The saturation field of the Hubbard model on the two-leg ladder with flux π

Spin-½ electrons move on an infinite one-dimensional lattice with sites A and B in each cell. Each cell's bonds, with the far end's cell offset in brackets, are of two types:
  α: A–A(1), with t = 1; B–B(1), with t = −1
  β (rungs): A–B, with t = 1.5
Each site has three bonds.

  H = −Σ_bonds t T_ij + Σ_sites (U/2) q_i²,

with T_ij = Σ_σ (c†_iσ c_jσ + h.c.) and q_i = n_i − 1. Here U = 2. There is n = 1 electron per site. A field adds −ω times the total Sᶻ. What is the least ω = ω_c at which the state with all spins up is a ground state?

Bounds are rounded outwards (lower ones down, upper ones up), and Lanczos's values of Δ up. Percentages come from the printed bounds.

A lower bound on ω_c. The polarized state cannot hop, and is an eigenstate of H with energy 0 per site. If one flipped spin changes H by Δ, a dilute gas of them wins for ω < −Δ. Apply S⁻_A − S⁻_B, summed over the cells R with phase exp(ikR) at k = π. Lanczos's recursion from this state has the diagonal elements 0, 2, 2, 2, 2 and squared couplings 17, 32/17, 257/17, 272/257. Two vectors give Δ = 1 − √(1 + 17) ≤ −3.2426, and further ones −3.3797, −3.5150 and −3.5240.
A larger basis has every configuration, up to translation, that H reaches in a few steps from a flip within one site. With 96 of them, the lowest Δ is about −3.177 at k = 0, −3.107 at π/6, −2.976 at π/3, −3.011 at π/2, −3.240 at 2π/3, −3.455 at 5π/6 and −3.537 at π. At k = π the proved bounds are:
steps | configurations | ω_c is at least
1 | 8 | 3.2426
2 | 16 | 3.3905
3 | 24 | 3.5150
4 | 32 | 3.5250
6 | 48 | 3.5360
9 | 72 | 3.5372
12 | 96 | 3.5373
The flip can also fall apart. A hole at k = 0 changes H by at most −1.5000, and a distant down electron at k = 0 by at most −1.5000, so ω_c ≥ 3, which is no better.

An upper bound. Spread the terms of one cell of H − ωSᶻ over equivalent places in a cluster operator h, or in several (I, II, …). The whole is then a positive sum of symmetric copies of these, so if all spins up is lowest in each, it is an exact ground state. The table has the least ω for which this was proved, with each type of term's total shared equally and with the shares optimized. In equal sharing, each of several clusters counts once for every symmetric copy that it has per cell. All sites are equivalent. Symmetries may change signs of c, so within a type a hopping on a bond of opposite t counts with a minus sign. Sites are named by position, so B1 is site B of cell 1.
row | sites | bonds | equal weights | optimized | excess over 3.5373 | seconds
(a) | A0 B0; A0 A1 | 1β; 1α | 8.056 | 6.072 | 72% | <0.1
(b) | A0 B0 A1 | 1α 1β | 6.361 | 5.757 | 63% | <0.1
(c) | A0 B0 A1 B1 | 2α 2β | 4.100 | 4.100 | 16% | <0.1
(d) | A0 A1 B1 A2 | 2α 1β | 7.028 | 5.591 | 58% | <0.1
(e) | A0 B0 A1 B1 A2 | 3α 2β | 4.833 | 3.999 | 13% | 0.2
(f) | A0 B0 A1 B1 A2 B2 | 4α 3β | 4.125 | 3.858 | 9.1% | 0.4
(g) | A0 B0 A1 B1 A2 B2 A3 | 5α 3β | 4.432 | 3.821 | 8.0% | 2

Row (a), with sites numbered from 1 as listed, has bonds β 12 in I and α 12 in II. At ω = 6.08, take
  h on I = −1.5 T_12 + 0.857(q_1² + q_2²)/2 − 5.21(Sᶻ_1 + Sᶻ_2)/2.
  h on II = −2 T_12 + 1.143(q_1² + q_2²)/2 − 6.95(Sᶻ_1 + Sᶻ_2)/2.
All spins up has −2.605 and −3.475. With Sᶻ lower by ½, 1, 3/2, … the lowest levels exceed that by about 0.23, 0.003, 2.84, 5.21 on I; 0.31, 0.006, 3.78, 6.95 on II. So ω_c ≤ 6.08. The table's 6.072 has a separate certificate, not shown, with less rounded coefficients.

Row (b) has bonds α 13, β 12. At ω = 5.76, take
  h = −2 T_13 − 1.5 T_12 + 1.378 q_1² + 0.158 q_2² + 0.464 q_3² − 5.759 Sᶻ_1 − 2.469 Sᶻ_2 − 3.292 Sᶻ_3.
All spins up has −5.76. The levels exceed that by about 0.22, 0.003, 1.49, 2.71, 7.69, 11.52. So ω_c ≤ 5.76. The table's 5.757 has a separate certificate.

Row (e) has bonds α 13 24 35, β 12 34. At ω = 4.01, take
  h = −1.028 T_13 + 0.785 T_24 − 0.187 T_35 − 0.66 T_12 − 0.84 T_34 + 0.615 q_1² − 0.195 q_2² + 1.03 q_3² + 0.602 q_4² − 0.052 q_5² − 1.945 Sᶻ_1 − 1.828 Sᶻ_2 − 2.179 Sᶻ_3 − 1.89 Sᶻ_4 − 0.178 Sᶻ_5.
All spins up has −4.01. The levels exceed that by about 0.002, 0.004, 0.02, 0.02, 0.12, 0.28, 2.19, 4.06, 6.20, 8.02. So ω_c ≤ 4.01. The table's 3.999 has a separate certificate.

Row (f) has bonds α 13 24 35 46, β 12 34 56. At ω = 3.86, take
  h = −(T_13 + T_35)/2 + (T_24 + T_46)/2 − 0.725(T_12 + T_56)/2 − 0.775 T_34 + 0.425(q_1² + q_5²)/2 + 0.425(q_2² + q_6²)/2 + 0.575 q_3² + 0.575 q_4² − 1.873(Sᶻ_1 + Sᶻ_5)/2 − 1.873(Sᶻ_2 + Sᶻ_6)/2 − 1.987 Sᶻ_3 − 1.987 Sᶻ_4.
All spins up has −3.86. The levels exceed that by about 0.10, 0.0007, 0.12, 0.02, 0.23, 0.30, 1.13, 1.82, 3.09, 4.19, 6.22, 7.72. So ω_c ≤ 3.86. The table's 3.858 has a separate certificate.

Row (g) is best, and equal weights reach only 4.1. Result: 3.5373 ≤ ω_c ≤ 3.821. So no larger complex can lie more than 0.2837 per flip below the best of the trial states. The upper bound comes from row (g), by a separate certificate that is not shown.